Bottom of the lowest band, from local energies, in a triclinic lattice with space group P1

A particle in the infinite continuum has H = −∇² + V, where

V = 0.3 C₁ + 0.3 C₂ + 0.2 C₃ + 0.3 C₄
C₁ = cos x
C₂ = cos y
C₃ = cos z
C₄ = sin(x − y)

The coordinates are the phases bᵢ·r of the cell's reciprocal basis, so ∇² = ∂x² + 0.5∂x∂y + 0.25∂x∂z + 1.25∂y² + 0.75∂y∂z + 1.5∂z², with energies in units of ħ²b₁²/2m. Reciprocal vectors G = (h, j, l) have integer entries, and |G|² = h² + 0.5hj + 0.25hl + 1.25j² + 0.75jl + 1.5l². Bound the least energy E₀, which is measured from V's mean.

Bounds and percentage ranges are rounded outwards (lower limits down, upper ones up). Percentages come from the printed numbers.

Term by term V ≥ −(0.3×1 + 0.3×1 + 0.2×1 + 0.3×1) = −1.1, and subdividing the cell proves V ≥ v = −0.98. To improve on E₀ ≥ −0.98, write H = (∇ + ∇S)†·(∇ + ∇S) + ε, with S real and periodic. Here ε = V + ∇²S − |∇S|² is the local energy of exp(−S). The first term is nonnegative and annihilates exp(−S), so min ε ≤ E₀ ≤ max ε (Barta).

Build S from C₁, C₂, C₃ and C₄. Each symmetrized wave C below has −∇²C = tC, so its coefficient in ∇Cᵢ·∇Cⱼ is that in CᵢCⱼ times (tᵢ + tⱼ − t)/2.

wave | t | size at most
C₁ | 1 | 1
C₂ | 1.25 | 1
C₃ | 1.5 | 1
C₄ | 1.75 | 1
C₅ = sin x | 1 | 1
C₆ = sin y | 1.25 | 1
C₇ = cos(x − y) | 1.75 | 1
C₈ = cos(y − z) | 2 | 1
C₉ = cos(x − z) | 2.25 | 1
C₁₀ = cos(x + y) | 2.75 | 1
C₁₁ = cos(x + z) | 2.75 | 1
C₁₂ = sin(x − y + z) | 2.75 | 1
C₁₃ = cos(y + z) | 3.5 | 1
C₁₄ = sin(x − y − z) | 3.75 | 1
C₁₅ = cos 2x | 4 | 1
C₁₆ = sin(2x − y) | 4.25 | 1
C₁₇ = sin(x − 2y) | 5 | 1
C₁₈ = cos 2y | 5 | 1
C₁₉ = cos 2z | 6 | 1
C₂₀ = cos(2x − 2y) | 7 | 1

C₁² = 1/2 + (1/2) C₁₅, so |∇C₁|² = 1/2 − (1/2) C₁₅
C₁C₂ = (1/2) C₇ + (1/2) C₁₀, so ∇C₁·∇C₂ = (1/8) C₇ − (1/8) C₁₀
C₁C₃ = (1/2) C₉ + (1/2) C₁₁, so ∇C₁·∇C₃ = (1/16) C₉ − (1/16) C₁₁
C₁C₄ = −(1/2) C₆ + (1/2) C₁₆, so ∇C₁·∇C₄ = −(3/8) C₆ − (3/8) C₁₆
C₂² = 1/2 + (1/2) C₁₈, so |∇C₂|² = 5/8 − (5/8) C₁₈
C₂C₃ = (1/2) C₈ + (1/2) C₁₃, so ∇C₂·∇C₃ = (3/16) C₈ − (3/16) C₁₃
C₂C₄ = (1/2) C₅ + (1/2) C₁₇, so ∇C₂·∇C₄ = (1/2) C₅ − (1/2) C₁₇
C₃² = 1/2 + (1/2) C₁₉, so |∇C₃|² = 3/4 − (3/4) C₁₉
C₃C₄ = (1/2) C₁₂ + (1/2) C₁₄, so ∇C₃·∇C₄ = (1/8) C₁₂ − (1/8) C₁₄
C₄² = 1/2 − (1/2) C₂₀, so |∇C₄|² = 7/8 + (7/8) C₂₀

For S = s₁C₁ + s₂C₂ + s₃C₃ + s₄C₄, ε has mean −0.5 s₁² − 0.625 s₂² − 0.75 s₃² − 0.875 s₄², and its terms include C₁ times 0.3 − s₁, C₂ times 0.3 − 1.25 s₂, C₃ times 0.2 − 1.5 s₃ and C₄ times 0.3 − 1.75 s₄.

The coefficients 0.3, 0.24, 2/15 and 6/35 would make ∇²S cancel V. Tuned for a term-by-term estimate, S = 0.3 C₁ + 0.24 C₂ + 0.13 C₃ + 0.17 C₄ gives
ε = −0.1189625 + 0.005 C₃ + 0.0025 C₄ − 0.0408 C₅ + 0.03825 C₆ − 0.018 C₇ − 0.0117 C₈ − 0.004875 C₉ + 0.018 C₁₀ + 0.004875 C₁₁ − 0.005525 C₁₂ + 0.0117 C₁₃ + 0.005525 C₁₄ + 0.045 C₁₅ + 0.03825 C₁₆ + 0.0408 C₁₇ + 0.036 C₁₈ + 0.012675 C₁₉ − 0.0252875 C₂₀.
The waves add up to at most 0.3648 in size, so E₀ ≥ −0.484.

Tuned for the true minimum, S = 0.21 C₁ + 0.16 C₂ + 0.12 C₃ + 0.15 C₄ gives
ε = −0.0685375 + 0.09 C₁ + 0.1 C₂ + 0.02 C₃ + 0.0375 C₄ − 0.024 C₅ + 0.023625 C₆ − 0.0084 C₇ − 0.0072 C₈ − 0.00315 C₉ + 0.0084 C₁₀ + 0.00315 C₁₁ − 0.0045 C₁₂ + 0.0072 C₁₃ + 0.0045 C₁₄ + 0.02205 C₁₅ + 0.023625 C₁₆ + 0.024 C₁₇ + 0.016 C₁₈ + 0.0108 C₁₉ − 0.0196875 C₂₀.
At (π, π, π/2), ε ≈ −0.260, and subdivision proves −0.274 ≤ ε ≤ 0.23 everywhere.

Since min ε is concave in S, it can be maximized numerically, and then proved by subdivision. The listed waves join S in order of their terms' sizes in the last ε above. The shortfall is measured from the upper end of −0.1187 ≤ E₀ ≤ −0.1186, which Ritz's method and a Schur complement give in 465 fully symmetric functions (the ground state is positive, so it has that symmetry).

waves in S | rounded coefficients of C₁, C₂, C₃, C₄ | E₀ ≥ | relative shortfall | time
C₁, C₂, C₃ and C₄ | 0.21, 0.16, 0.12, 0.15 | −0.274 | 131% | 75 ms
+ C₅, C₁₇ | 0.21, 0.19, 0.12, 0.16 | −0.257 | 117% | 0.2 s
+ C₆, C₁₅, C₁₆ | 0.28, 0.21, 0.12, 0.16 | −0.209 | 76% | 0.2 s
+ C₇, C₁₀, C₁₈, C₁₉, C₂₀ | 0.27, 0.22, 0.13, 0.17 | −0.156 | 32% | 0.2 s
+ C₈, C₉, C₁₁, C₁₂, C₁₃, C₁₄ | 0.27, 0.22, 0.13, 0.16 | −0.144 | 21% | 0.3 s
+ 20 more from the previous row's ε | 0.28, 0.23, 0.13, 0.17 | −0.135 | 14% | 1.1 s

Second-order perturbation theory gives −0.3²×(1/2)/1 − 0.3²×(1/2)/1.25 − 0.2²×(1/2)/1.5 − 0.3²×(1/2)/1.75 ≈ −0.12005, which is provably too low, by 1.1% to 1.3% of |E₀|.

Scale V by λ, and compare the first row's bound and relative shortfall with those of the Schur complement on the 9 functions of least t, which lowers λV among the rest to a floor proved afresh for each λ. Barta's bounds use the unrounded coefficients.

λ | E₀ at most | floor of λV | rounded coefficients in S | Barta | Schur
0.25 | −0.0074985 | −0.245 | 0.069, 0.054, 0.033, 0.044 | −0.02294 (206%) | −0.0075003 (0.024%)
1 | −0.1186 | −0.98 | 0.21, 0.16, 0.12, 0.15 | −0.274 (131%) | −0.1206 (1.7%)
4 | −1.50 | −3.92 | 0.49, 0.38, 0.35, 0.38 | −2.09 (39%) | −2.38 (59%)
16 | −10.4 | −15.7 | 1.0, 0.84, 0.80, 0.86 | −11.6 (12%) | −16.1 (55%)

Barta's bound is the higher only at λ = 4 and 16.